Moment hierarchy for the spin-1/2 XXZ model on a 1/6-depleted simple cubic lattice, J = (0.3, 1, 0.8), Δ = 2

Spins 1/2 with Pauli matrices X, Y, Z sit on an infinite simple cubic lattice with 1/6 of its sites removed. Its 3D cell has five sites (A1, A2, B1, B2, C), and B1(−1,0,0) is B1 shifted by (−1,0,0) cells. Each cell's twelve bonds form three symmetry classes:
class 1, J₁ = 0.3: A1–B1, A1–B1(−1,0,0), A1–B1(0,−1,0), A1–B1(−1,−1,0), A2–B2, A2–B2(1,0,0), A2–B2(0,1,0), A2–B2(1,1,0) (making sheets)
class 2, J₂ = 1: A1–B2, A2–B1 (making dimers)
class 3, J₃ = 0.8: A1–C(0,0,1), A2–C (making three-site paths)
H = Σ J (XᵢXⱼ + YᵢYⱼ + Δ ZᵢZⱼ) counts each bond once, with Δ = 2. Bound the ground-state energy per site, e.

Bounds and proved ranges are rounded outwards (lower ends down, upper ends up). Gaps and percentages come from the printed numbers.

Let t₁, t₂, t₃ be the means of ⟨XX + YY⟩ over each class and z₁, z₂, z₃ those of ⟨ZZ⟩ over each class. Then e = 0.48 t₁ + 0.4 t₂ + 0.32 t₃ + 0.96 z₁ + 0.8 z₂ + 0.64 z₃. Averaged over spin rotations about z, a bond has ⟨XX⟩ = ⟨YY⟩ = t/2. One bond splits into blocks with ZZ = −1 and 1, with levels −1.2, 0, 0.6 in class 1; −4, 0, 2 in class 2; −3.2, 0, 1.6 in class 3. Term by term, e ≥ −(8/5) × 1.2 − (2/5) × 4 − (2/5) × 3.2 = −4.8000.

Any state bounds e from above. These repeat a unit along the given cell vectors, perhaps with commuting or disjoint gates on top, so that interval arithmetic can evaluate them on the infinite lattice.
optimized unit | repeated by | e ≤
five unentangled spins | (1,0,0) (0,1,0) (0,0,1) | −2.4 + 10⁻⁶
five spins with 12 commuting gates exp(−iθSᶻSᶻ), one a bond, in local axes | (1,0,0) (0,1,0) (0,0,1) | −2.6287
one 15-site cluster | (1,0,0) (0,3,0) (0,1,1) | −2.6108
one 15-site cluster joined by three 4-site gates | (2,1,0) (1,−1,0) (0,1,1) | −2.6237

The matrix ⟨P†Q⟩ over any list of operators is positive semidefinite in every state. A ground state averaged over symmetries keeps its energy, so entries can be equated under translations and 16 point operations, and many vanish or coincide by spin symmetries and time reversal. Optimizing over the remaining entries, or moments, is a semidefinite program, whose dual certificate is verified in interval arithmetic. Lists are centred on A1, B1 and C, with 1 included, and reach is the sum of an operator's sites' distances from the centre, in bonds. For example, with A1, B1, B2, C(0,0,1) as sites 0 to 3, the matrix's real part includes
P \ Q | X₀ | X₁ | X₂ | iZ₀Y₂ | iZ₀Y₃
X₀ | 1 | (1/2)t₁ | (1/2)t₂ | (1/2)t₂ | (1/2)t₃
X₁ | (1/2)t₁ | 1 | ⟨X₁X₂⟩ | 0 | 0
X₂ | (1/2)t₂ | ⟨X₁X₂⟩ | 1 | −z₂ | 0
iZ₀Y₂ | (1/2)t₂ | 0 | −z₂ | 1 | ⟨Y₂Y₃⟩
iZ₀Y₃ | (1/2)t₃ | 0 | 0 | ⟨Y₂Y₃⟩ | 1

rung | operators added (how many at each centre) | moments | e ≥ | relative gap to −2.6287 | seconds
1 | X, Y, Z to reach 1 (21+18+9); H's own bond strings to reach 1 (18+15+6) | 24 | −2.7766 | 5.6% | <0.1
2 | X, Y, Z to reach 2 (60+69+39) | 92 | −2.7766 | 5.6% | <0.1
3 | other Pauli strings on bonds to reach 1 (36+30+12) | 92 | −2.6864 | 2.2% | 0.1
4 | products of spins two steps apart to reach 2 (252+243+99) | 730 | −2.6661 | 1.4% | 0.8
5 | three-spin products to reach 2 (405+270+27) | 730 | −2.6554 | 1.0% | 1
6 | H's own bond strings to reach 3 (81+90+36); other Pauli strings on bonds to reach 3 (162+180+72); three-spin products to reach 3 (972+945+297) | 2424 | −2.6425 | 0.52% | 13
Three-spin products live on connected triples.

Starting from rung 5's −2.6554, each group of operators is either dropped or extended by one shell, and the extensions' gains were used to choose rung 6:
operators | e ≥ if dropped | next reach (how many) | moments | e ≥ if extended
X, Y, Z | −2.6554 | 3 (171+144+111) | 2302 | −2.6532
H's own bond strings | −2.6554 | 3 (81+90+36) | 1538 | −2.6529
other Pauli strings on bonds | −2.6554 | 3 (162+180+72) | 1667 | −2.6473
products of spins two steps apart | −2.6700 | not run | – | –
three-spin products | −2.6661 | 3 (972+945+297) | 2424 | −2.6425
Dropping products of spins two steps apart costs most, 0.0146 or 55% of that rung's gap. Of the extensions that were run, that of three-spin products gains most, 0.0129 or 48% of that rung's gap. Adding other Pauli strings on bonds gained 0.0902 at first, but none of that is lost by dropping them now.

Rung 6 raises the −4.8000 found by hand to −2.6425, with a separate certificate that isn't printed. So −2.6425 ≤ e ≤ −2.6287, which is 0.2287 to 0.2425 below the unentangled state's −2.4. Quantum Monte Carlo on 1280 sites at temperature 1/10 gives an uncertified −2.6379 ± 0.0004, 33% of the way from the lower bound to the upper. Minimizing and maximizing a mean under rung 5 and e ≤ −2.6287 bounds it too.
symmetry-averaged mean | rung 6, uncertified | best trial state | proved range
t₁ | −0.141 | −0.112 | −0.299 to −0.026
t₂ | −0.639 | −0.582 | −0.964 to −0.387
t₃ | −0.510 | −0.461 | not run
z₁ | −0.852 | −0.875 | not run
z₂ | −0.947 | −0.957 | not run
z₃ | −0.907 | −0.920 | −0.955 to −0.821
XX on A1–A2 (2 steps) | 0.026 | not run | −0.016 to 0.085
XX on A1–A1(1,0,0) (2 steps) | 0.011 | not run | −0.052 to 0.081
XX on A1–B2(1,0,0) (3 steps) | −0.013 | not run | −0.150 to 0.121
XX on A1–C(1,0,1) (3 steps) | −0.013 | not run | not run
XX on A1–A2(1,0,0) (4 steps) | 0.022 | not run | not run

At other values of Δ, rung 5 and a state with commuting gates, its repeating unit and angles chosen afresh for each row, give these bounds, beside some of the rung's uncertified means:
Δ | e ≥ | e ≤ | relative gap | z₁ | z₂ | z₃ | XX on A1–A2
0.5 | −1.5199 | −1.4468 | 5.1% | −0.09 | −0.46 | −0.34 | 0.36
1 | −1.7276 | −1.6020 | 7.8% | −0.30 | −0.66 | −0.53 | 0.23
1.5 | −2.1441 | −2.0937 | 2.4% | −0.72 | −0.89 | −0.83 | 0.07
2.5 | −3.2025 | −3.1865 | 0.50% | −0.90 | −0.96 | −0.94 | 0.02
3 | −3.7677 | −3.7570 | 0.28% | −0.93 | −0.98 | −0.96 | 0.01
4 | −4.9247 | −4.9190 | 0.12% | −0.96 | −0.99 | −0.98 | 0.01